A waveguide of width 4 with two bulges

x | 0 | 1 | 4 | 7 | 9 | 15 | 17 | 21 | 27 | 28
ceiling | 4 | 4 | 6 | 7 | 6 | 4 | 6 | 7 | 4 | 4
floor | 0 | −1 | −1 | −1 | −1 | 0 | 0 | 0 | −1 | 0

Two hard walls run straight between these heights, and level beyond them. Bound the eigenvalues λₙ of −∇² below the continuum.

Bounds are rounded outwards (lower ones down, upper ones up), and all levels with the potential V are rounded down. Gaps and percentages come from the printed numbers.

The continuum's edge is π²/16 = 0.6168503. A cross-section of width w costs at least V = π²/w², so the lowest level of −f″ + Vf is a lower bound. Trial states f(x) times the local transverse ground state instead see W = V + (π²(a² + ab + b²)/3 + (a − b)²/4)/w², where a and b are the floor's and ceiling's slopes. So every level of −f″ + Wf is an upper bound (Born–Huang).

x | w | a, b | Ww²
0 to 1 | 4 to 5 | −1, 0 | 4π²/3 + 1/4 = 13.41
1 to 4 | 5 to 7 | 0, 2/3 | 31π²/27 + 1/9 = 11.44
4 to 7 | 7 to 8 | 0, 1/3 | 28π²/27 + 1/36 = 10.26
7 to 9 | 8 to 7 | 0, −1/2 | 13π²/12 + 1/16 = 10.75
9 to 15 | 7 to 4 | 1/6, −1/3 | 37π²/36 + 1/16 = 10.21
15 to 17 | 4 to 6 | 0, 1 | 4π²/3 + 1/4 = 13.41
17 to 21 | 6 to 7 | 0, 1/4 | 49π²/48 + 1/64 = 10.09
21 to 27 | 7 to 5 | −1/6, −1/2 | 121π²/108 + 1/36 = 11.09
27 to 28 | 5 to 4 | 1, 0 | 4π²/3 + 1/4 = 13.41

At the energy edge − κ², the solution that decays on the left starts with f′/f = κ. By Sturm, a level lies lower exactly if f has a node or ends with f′/f < −κ. In unit steps, integrate with each step's least V at κ = 0.63, and with its largest W at κ = 0.58. The integration carries unrounded values.

to x | w there | least V | f′/f | largest W | f′/f
1 | 5 | 0.395 | 0.498 | 0.838 | 0.706
2 | 17/3 | 0.307 | 0.393 | 0.458 | 0.524
3 | 19/3 | 0.246 | 0.301 | 0.356 | 0.396
4 | 7 | 0.201 | 0.217 | 0.285 | 0.287
5 | 22/3 | 0.184 | 0.148 | 0.209 | 0.166
6 | 23/3 | 0.168 | 0.082 | 0.191 | 0.063
7 | 8 | 0.154 | 0.014 | 0.175 | −0.044
8 | 15/2 | 0.154 | −0.053 | 0.191 | −0.143
9 | 7 | 0.175 | −0.103 | 0.219 | −0.240
10 | 13/2 | 0.201 | −0.136 | 0.242 | −0.369
11 | 6 | 0.234 | −0.142 | 0.284 | −0.580
12 | 11/2 | 0.274 | −0.103 | 0.337 | −1.218
13 | 5 | 0.326 | 0.0002 | 0.408 | node
14 | 9/2 | 0.395 | 0.165 | 0.504 | –
15 | 4 | 0.487 | 0.357 | 0.638 | –
16 | 5 | 0.395 | 0.391 | 0.838 | –
17 | 6 | 0.274 | 0.321 | 0.536 | –
18 | 25/4 | 0.253 | 0.268 | 0.280 | –
19 | 13/2 | 0.234 | 0.222 | 0.258 | –
20 | 27/4 | 0.217 | 0.179 | 0.239 | –
21 | 7 | 0.201 | 0.136 | 0.221 | –
22 | 20/3 | 0.201 | 0.103 | 0.249 | –
23 | 19/3 | 0.222 | 0.095 | 0.276 | –
24 | 6 | 0.246 | 0.111 | 0.308 | –
25 | 17/3 | 0.274 | 0.148 | 0.345 | –
26 | 16/3 | 0.307 | 0.204 | 0.390 | –
27 | 5 | 0.347 | 0.272 | 0.443 | –
28 | 4 | 0.395 | 0.348 | 0.838 | –

The first ends above −0.63 with no node, so no level is below 0.2199. The second has a node, so λ₁ ≤ 0.2805. These and finer steps give these levels, where with V only the first is a bound:

step | levels with V | with W
1 | 0.2291, 0.2750, 0.3726, 0.4273, 0.5306, 0.6042 | 0.2734, 0.3293, 0.4562, 0.5274
1/4 | 0.2387, 0.2852, 0.3923, 0.4460, 0.5538, 0.616591 | 0.2606, 0.3161, 0.4327, 0.5024, 0.60688
1/32 | 0.2418, 0.2884, 0.3984, 0.4518, 0.5611 | 0.2572, 0.3126, 0.4263, 0.4957, 0.5993

Cutting off a lead 1.5 widths down with a Robin wall of coefficient κ leaves a tail that costs at least its threshold minus κ². So λₙ is at least the smaller of that and the cut region's n-th level, which finite elements bound by Lehmann–Goerisch. The same functions, with tails that decay at the rate κ, give upper bounds. Binding is the edge minus the upper bound.

n | κ | lower | upper | binding/edge | gap/binding
1 | 0.6038 | 0.252083 | 0.252085 | 59.1% | 0.00055%
2 | 0.5575 | 0.305941 | 0.305942 | 50.4% | 0.00032%
3 | 0.4471 | 0.416854 | 0.416857 | 32.4% | 0.0015%
4 | 0.3714 | 0.478855 | 0.478858 | 22.4% | 0.0022%
5 | 0.2069 | 0.574008 | 0.574019 | 6.94% | 0.026%

Neumann cuts at x = 0 and 28 leave level 6 at or above 0.6445, so exactly five levels lie below the edge. Of the binding energies of the first five, in steps of 1/32, V gives 103%, 106%, 109%, 120% and 130%, and W gives 99%, 98%, 95%, 88% and 41%.